A strict-correlation bound on the ground state of two electrons hopping on 12 sites of a face-centred cubic lattice

A finite lattice model has two spin-polarized electrons, at most one per site. With coordinates in units of 1/√2, the sites are A (0,2,0), B (2,2,0), C (1,3,0), D (0,1,1), E (2,1,1), F (1,2,1), G (0,3,1), H (1,1,2), J (2,2,2), K (1,0,3), L (0,1,3), M (1,2,3). The Coulomb pair energy 120/r is rounded to w = 120, 85, 69, 60, 54, 45, 40 at squared distances r² = 1, 2, 3, 4, 5, 7, 9. An attraction −w to each of A and D (−170 on the site itself) gives the rounded site energies v = A −290, B −154, C −189, D −290, E −154, F −240, G −205, H −189, J −129, K −114, L −139, M −123. With n_i counting the particles on site i, the Hamiltonian is Ĥ = T + Σ v_i n_i + W, where W is the total repulsion and T hops with amplitude −t = −20 along the bonds AC, AD, AF, AG, BC, BE, BF, CF, CG, DF, DH, EF, EH, EJ, FG, FH, FJ, HJ, HK, HL, HM, JM, KL, LM. E₀ is its lowest eigenvalue.

Bounds are rounded outwards (lower ones down, upper ones up). Gaps come from the printed numbers.

The pair energies are
   B   C   D   E   F   G   H   J   K   L   M
A 85 120 120  69 120 120  69  60  45  54  54
B    120  69 120 120  69  69  85  45  45  54
C         69  69 120 120  60  69  40  45  54
D             85 120  85 120  69  69  85  69
E                120  60 120 120  69  60  69
F                    120 120 120  60  69  85
G                         69  69  45  60  69
H                            120 120 120 120
J                                 69  69 120
K                                    120  85
L                                        120

Upper bounds. Without hopping, the best configuration (list of occupied sites) is AD, with repulsion 120 and site energy −580, so E₀ ≤ −460. A trial vector from diagonalizing 66 states gives E₀ ≤ −507.06, with ⟨n⟩ = A 0.67, B 0.01, C 0.12, D 0.63, E 0.02, F 0.16, G 0.12, H 0.20, J 0.02, K 0.01, L 0.02, M 0.01 (rounding makes them total 1.99). Gaps are relative to the 47.06 that hopping gains.

Lower bounds. For any potential u, Ĥ = (T + Σ (v_i + u_i) n_i) + (W − Σ u_i n_i). The first part describes free fermions, and is at least the sum of its lowest filled levels, which are rounded down here. The second is classical, and is at least its minimum over the 66 configurations.
1. Take u = 0. The filled levels sum to −333.19 − 279.02 = −612.21. The classical minimum is 40, at CK. So E₀ ≥ −572.21 (gap 138%).
2. Take u = −v, which leaves bare hopping. The filled levels sum to −91.66 − 55.49 = −147.15. The classical minimum is 120 − 580 = −460, at AD. So E₀ ≥ −607.15 (gap 213%).
3. Take the mean field of the trial occupations, Σ_{j≠i} w_ij ⟨n_j⟩, rounded and shifted: u = (19, 38, 51, 25, 41, 94, 63, 43, 26, 0, 19, 16). The filled levels sum to −301.68 − 253.96 = −555.64. The classical minimum is 60 − 104 = −44, at EG (tied with FL). So E₀ ≥ −599.64 (gap 197%).
4. Maximize over u, which is Kohn–Sham theory with the strictly correlated functional, and round: u = (75, 24, 24, 75, 24, 75, 40, 24, 15, 0, 9, 9). The filled levels sum to −266.48 − 217.52 = −484.00. The classical minimum is 120 − 150 = −30, at AD (tied with 11 others). So E₀ ≥ −514.00 (gap 15%).

Before u is rounded, mixtures of the free ground states and of the classical minima share one density, A 0.58, B 0.02, C 0.15, D 0.42, E 0.05, F 0.19, G 0.14, H 0.32, J 0.04, K 0.02, L 0.04, M 0.03 (uncertified). The determinant of the filled levels is itself a trial state, with energy at most −502.2. The gap of 6.94 has two sources: the trial vector lies 3.06 above step 4's sum of levels and 3.88 above its classical minimum. Eight of the vector's likeliest configurations are
configuration | repulsion W | Σu | W − Σu above its minimum | probability
AD | 120 | 150 | 0 | 0.390
AH | 69 | 99 | 0 | 0.147
CD | 69 | 99 | 0 | 0.092
DG | 85 | 115 | 0 | 0.085
AF | 120 | 150 | 0 | 0.065
DF | 120 | 150 | 0 | 0.055
AE | 69 | 99 | 0 | 0.019
AJ | 60 | 90 | 0 | 0.018

Changing the hopping, with u optimized anew and each gap relative to that hopping's gain:
t | E₀ ≥, with u = 0 | E₀ ≥, best u | E₀ ≤ | gap
2 | −540.3 | −460.419731 | −460.419245 | 0.12%
8 | −545.0 | −467.652 | −467.470 | 2.4%
20 | −572.3 | −514.00 | −507.06 | 15%
80 | −944.9 | −918.08 | −905.50 | 2.8%
200 | −1817.7 | −1793.28 | −1779.98 | 1.0%